The monomer–dimer gas on the bilayer trellis lattice

The infinite bilayer trellis lattice has sites A, B, C and D in each cell (r₁,r₂). The bonds are A–A(1,0), A–B, A–C, A–C(−1,0), A–C(0,−1), B–B(1,0), B–D, B–D(−1,0), B–D(0,−1), C–C(1,0), C–D, D–D(1,0) and their translates, where a bare letter means cell 0. Dimers cover bonds, no two sharing a site, with activity z = 1. Bound the pressure p = lim (ln Z)/N per site.

Bounds are rounded outwards (lower ones down, upper ones up). Gaps and percentages come from the printed numbers.

By Heilmann–Lieb the matching polynomial's roots are real, with squares x ≤ 4(6 − 1) = 20. So p is the mean of g(x) = ½ ln(1 + x), whose derivatives alternate in sign. By Godsil, ⟨xᵏ⟩ counts closed walks of length 2k on the tree of self-avoiding paths.

From any site, the paths of 1, 2, … steps number 6, 30, 144, 674, 3124, and the closed walks of 2, 4, … steps 6, 6² + 6×5 = 66, 6³ + 2×6×30 + 6×5² + 144 = 870, then 12524 and 189936.
With four rings of 3 bonds per cell, the mean first departs from that on the tree of all non-reversing paths at k = 3: 876 − 6×4/4 = 870.

For k = 0, 1, …, the moments mₖ = ⟨xᵏ⟩ begin 1, 6, 66, 870, 12524, 189936, 2981394, 47953450. The means of (20 − x)xᵏ begin 14, 54, 450, 4876, 60544, 817326.

A Gauss, Radau or Lobatto rule replaces the spectrum by a few weighted nodes with the same moments up to order K, fixing none, one or both ends of x's range as nodes. The others are the roots of a polynomial that is orthogonal under the weight which vanishes at those ends. The rule integrates a Hermite interpolant of g, whose remainder has one sign, so rules with a node at 0 give lower bounds and the others upper bounds.
K = 1: Lobatto gives (7/10) g(0) + (3/10) g(20), so p ≥ 0.456.
   Gauss gives g(6), so p ≤ 0.973.
K = 2: Radau gives (5/11) g(0) + (6/11) g(11), so p ≥ 0.677.
   Radau gives (98/113) g(27/7) + (15/113) g(20) ≈ 0.6853 + 0.2021, so p ≤ 0.888.
K = 3: Lobatto gives (47/125) g(0) + (486/875) g(25/3) + (12/175) g(20) ≈ 0 + 0.620 + 0.104, so p ≥ 0.724.
   Gauss, from the roots of 5x² − 79x + 144, gives 0.6639 g((79 − √3361)/10) + 0.3361 g((79 + √3361)/10) ≈ 0.376 + 0.452, so p ≤ 0.828.
K = 4: Radau, from the roots of 72x² − 1477x + 5807, gives 0.2922 g(0) + 0.4810 g(5.302) + 0.2268 g(15.21) ≈ 0 + 0.4427 + 0.3159, so p ≥ 0.758.
   Radau, from the roots of 846x² − 10991x + 15201, gives 0.5835 g(1.574) + 0.3784 g(11.42) + 0.03805 g(20) ≈ 0.276 + 0.477 + 0.058, so p ≤ 0.811.
K = 5: Lobatto, from the roots of 15201x² − 268794x + 867356, gives 0.2576 g(0) + 0.4482 g(4.247) + 0.2723 g(13.44) + 0.02190 g(20) ≈ 0 + 0.3715 + 0.3635 + 0.0333, so p ≥ 0.768.
   Gauss, from the roots of 5091x³ − 128346x² + 788378x − 688602, gives 0.47993 g(1.0433) + 0.35705 g(8.0378) + 0.16302 g(16.129) ≈ 0.1715 + 0.3930 + 0.2316, so p ≤ 0.797.
K = 6: Radau, from the roots of 344301x³ − 10277646x² + 86092323x − 175427837, gives 0.2147 g(0) + 0.3884 g(3.011) + 0.27372 g(10.126) + 0.1232 g(16.71) ≈ 0 + 0.2698 + 0.3297 + 0.1770, so p ≥ 0.776.
   Radau, from the roots of 2234279x³ − 50069384x² + 264696917x − 189768223, gives 0.43495 g(0.8477) + 0.34833 g(6.776) + 0.20396 g(14.79) + 0.012762 g(20) ≈ 0.1335 + 0.3572 + 0.2814 + 0.0194, so p ≤ 0.792.

Gaps are relative to the last row's midpoint, p ≈ 0.784, and K = 9 is skipped.
K | p ≥ | p ≤ | gap/p
6 | 0.776 | 0.792 | 2.0%
7 | 0.7790 | 0.7875 | 1.1%
8 | 0.7814 | 0.7862 | 0.61%
10 | 0.7828 | 0.7845 | 0.22%
11 | 0.78313 | 0.78403 | 0.11%
These rules and 11 exact moments took 1 s. The Mayer series begins 3 − 33/2 + 145 − 3131/2 ≈ −1434, with growing terms. At K = 8, knowing only x ≤ 40 gives p ≤ 0.7869, and having no ceiling p ≤ 0.7875, which multiply the gap by 1.1 and 1.3.

The covered share of the sites is ρ = ⟨zx/(1 + zx)⟩. Its derivatives in x alternate too, and the rules without the top node are Padé approximants. These are the first few.
ρ ≤ 6z/(1 + 6z) ≤ 0.8572
ρ ≥ 6z/(1 + 11z) = 0.5000
ρ ≤ (30z + 144z²)/(5 + 79z + 144z²) ≤ 0.7632
ρ ≥ (432z + 4110z²)/(72 + 1477z + 5807z²) ≥ 0.6174
ρ ≤ (30546z + 434070z² + 688602z³)/(5091 + 128346z + 788378z² + 688602z³) ≤ 0.7161
K = 11 gives 0.6783 ≤ ρ ≤ 0.6834. The Bethe approximation, which ignores rings, gives p ≈ 0.78499, and that lies 0.12% of p above the upper bound. As z → ∞, the upper rule for ½⟨ln x⟩ puts the entropy of close-packed dimers at most 0.5262 per site, where the Brègman–Kahn–Lovász bound ln(6!)/12 is 0.5483.